Second-order bounds on the kinetic energy of oxamide

Oxamide, C₂H₄N₂O₂, is the planar all-trans zigzag NH₂–C(O)–C(O)–NH₂, numbered 1 to 4 in that order, with O5 on C2 and O6 on C3. Its chain bonds lie in the yz plane at ±30° to +y, with the even atoms towards +z, and all its angles are 120°. Its bonds, and their symmetric copies, are N1–C2 = 1.35, C2–C3 = 1.52, C2–O5 = 1.23 and N–H = 1.01 Å. Ĥ is the Coulomb Hamiltonian of 8 π electrons (38 more are frozen) in 6 orbitals: π₁² π₂² π₃² π₄² of Hartree–Fock (RHF) in cc-pVDZ, and the 2 virtual π combinations closest to the STO-3G space. Its rounded integrals define a finite-basis problem, not the continuum one. Energies are in Eh, with totals counted from E(RHF) = −336.749 Eh. The Fock levels are π₁ −0.614 (23% each on C2 and C3), π₂ −0.546 (18% each on O5 and O6), π₃ −0.424 (28% each on N1 and N4), π₄ −0.412 (31% each on N1 and N4), π₅ 0.181 (27% each on C2 and C3) and π₆ 0.363 (35% each on C2 and C3). Percentages are uncertified weights of orbitals on atoms and, below, of vectors in excitations i → a of the RHF determinant (only the largest are listed).

ψ is the lowest of 57 ¹Ag states (in C₂h), and A is the kinetic energy, ½Σp² over the 8 active electrons (in Eh). Operators are projected on these states. Enclose ⟨A⟩ in ψ with a width quadratic in the error of the trial states φ: Ritz vectors in the Hartree–Fock determinant's Krylov spaces. A sharp floor under the second level may be used. Bounds are rounded outwards. Widths are taken from the printed bounds; other table entries, intermediate steps and diagnostics use unrounded values.

As exceptions, shares of the width and ratios quoted in the text come from the printed numbers. The bound s on the sine of φ's angle to ψ is rounded up.

The one-electron matrix of A has the rounded eigenvalues 1.13, 1.392, 1.84, 1.841, 2.974, 3.057. Filling the unrounded ones from either end with 4 pairs gives A₋ = 12.4 ≤ A ≤ A₊ = 19.43. The second ¹Ag level (84% π₄ → π₅), rounded down, is β = 0.311. A verified Cholesky factorization of Ĥ − β plus a rank-one term proves that only ψ lies below it (this step needs the whole matrix, and is not timed below). Let E and a be the means in φ, r = (Ĥ − E)φ, σ = ‖r‖ and f = (A − a)φ. By Temple and Eckart, the sine of φ's angle to ψ is at most s = σ/√(σ² + (β − E)²).

For x ⊥ φ, subtracting [Ĥ, |x⟩⟨φ| − |φ⟩⟨x|] from A leaves ⟨A⟩ unchanged since ψ is an eigenstate (the hypervirial theorem). In φ, the mean becomes a′ = a − 2⟨r, x⟩ and the spread ρ = ‖f − Kx‖, where K is Ĥ − E projected off φ. Splitting ψ along and across φ then puts ⟨A⟩ between a′ ∓ 2sρ + s²(A∓ − a′ ∓ 2σ‖x‖), and solving Kx ≈ f removes the term linear in s.

Krylov 6 has E = −0.0450 and σ = 0.002911, so s = 0.002911/√(0.002911² + 0.3560²) ≈ 0.00818. It has a = 13.615050, ‖f‖ = 1.091 and ⟨r, f⟩ = −0.000477. On f, K has mean 0.79454 and root mean square 0.84953, so the best multiple is x = (0.79454/0.84953²) f = 1.10 f, with ρ = 1.091×√(1 − (0.79454/0.84953)²) ≈ 0.386. With x minimizing ρ among m vectors f, Kf, …:
m | ms | ρ | ‖x‖ | a′ | 2sρ | lower | upper
0 | – | 1.09 | 0 | 13.615050 | 0.0178 | 13.597 | 13.634
1 | 0.3 | 0.386 | 1.20 | 13.616099 | 0.00632 | 13.609 | 13.623
2 | 0.7 | 0.127 | 1.58 | 13.616399 | 0.00208 | 13.6142 | 13.6189
4 | 1 | 0.0304 | 1.66 | 13.615971 | 0.000497 | 13.6153 | 13.6169
8 | 2 | 0.00127 | 1.68 | 13.615712 | 2.07×10⁻⁵ | 13.61560 | 13.61613
16 | 3 | 8.01×10⁻⁷ | 1.68 | 13.615711 | 1.31×10⁻⁸ | 13.61562 | 13.61611

At m = 8 the bounds are 13.615712 − 2.07×10⁻⁵ − 6.69×10⁻⁵×(1.216 + 0.0098) and 13.615712 + 2.07×10⁻⁵ + 6.69×10⁻⁵×(5.814 + 0.0098). The two terms in ρ are then 7.8% of the width, against 96% at m = 0. The last x is 47% π₁ → π₅, 25% π₂ → π₆ and 15% π₄ → π₅, and its largest contributions to a′ − a are −0.0021 (π₄ → π₅), 0.0017 (π₂ → π₆) and 0.00087 (π₁ → π₅).

Diagonalization gives 13.615744, from which these errors are counted. Each row uses the first m within 15% of its best width, and the last column divides its width by 0.0468, the distance from RHF's 13.6625 to the uncertified true 13.6157 (A₋ or A₊ marks a bound no better than that):
φ | dimension | σ | s | error of a | of the last a′ | width at m = 0 | m used | lower | upper | relative width
RHF | 1 | 0.213 | 0.565 | 0.047 | −0.12 | 4.6 | 4 | 12.7 | 15.8 | 66
Krylov 2 | 2 | 0.0639 | 0.179 | 0.11 | −0.011 | 1.2 | 4 | 13.54 | 13.82 | 6.0
Krylov 4 | 4 | 0.0162 | 0.0454 | 0.025 | −0.00037 | 0.23 | 8 | 13.612 | 13.628 | 0.34
Krylov 6 | 6 | 0.00291 | 0.00818 | −0.00069 | −3.3×10⁻⁵ | 0.037 | 8 | 13.61560 | 13.61613 | 0.011
Krylov 8 | 8 | 0.000985 | 0.00277 | −0.00029 | −1.8×10⁻⁶ | 0.013 | 16 | 13.615733 | 13.615787 | 0.0012

From Krylov 2 to Krylov 8, s falls 65-fold, the plain width 92-fold and the corrected one 5200-fold. The RHF value, 13.66252502, is first excluded by Krylov 4, and Krylov 8 proves that correlation in this space lowers ⟨A⟩ by 0.046738 to 0.046793 Eh. Of the uncertified shift, −0.0468, changes of occupation (chiefly π₁ −0.022, π₃ −0.026, π₄ −0.024, π₅ +0.060 and π₆ +0.034) supply 0.0904. The other −0.1372 is off-diagonal, A_pq times the density matrix, with its largest terms from π₁–π₅ (2×0.618×(−0.0452) ≈ −0.056), π₂–π₆ (2×0.521×(−0.0359) ≈ −0.037) and π₄–π₅ (2×0.264×(−0.0345) ≈ −0.018).

Changing C2–O5 from 1.23 Å, with new orbitals, Krylov 8 gives:
C2–O5 | RHF | range | s | m | ρ | a′ | lower | upper
1.10 Å | 13.825 | [12.53, 20.1] | 0.0015 | 16 | 5.3×10⁻⁷ | 13.802427 | 13.802424 | 13.802441
1.40 Å | 13.677 | [12.41, 18.83] | 0.0037 | 16 | 1.4×10⁻⁶ | 13.588686 | 13.588669 | 13.588755
1.50 Å | 13.812 | [12.52, 18.59] | 0.0050 | 16 | 2.3×10⁻⁶ | 13.71166 | 13.71163 | 13.71178

So ⟨A⟩ is lower at 1.40 Å than at any other value shown.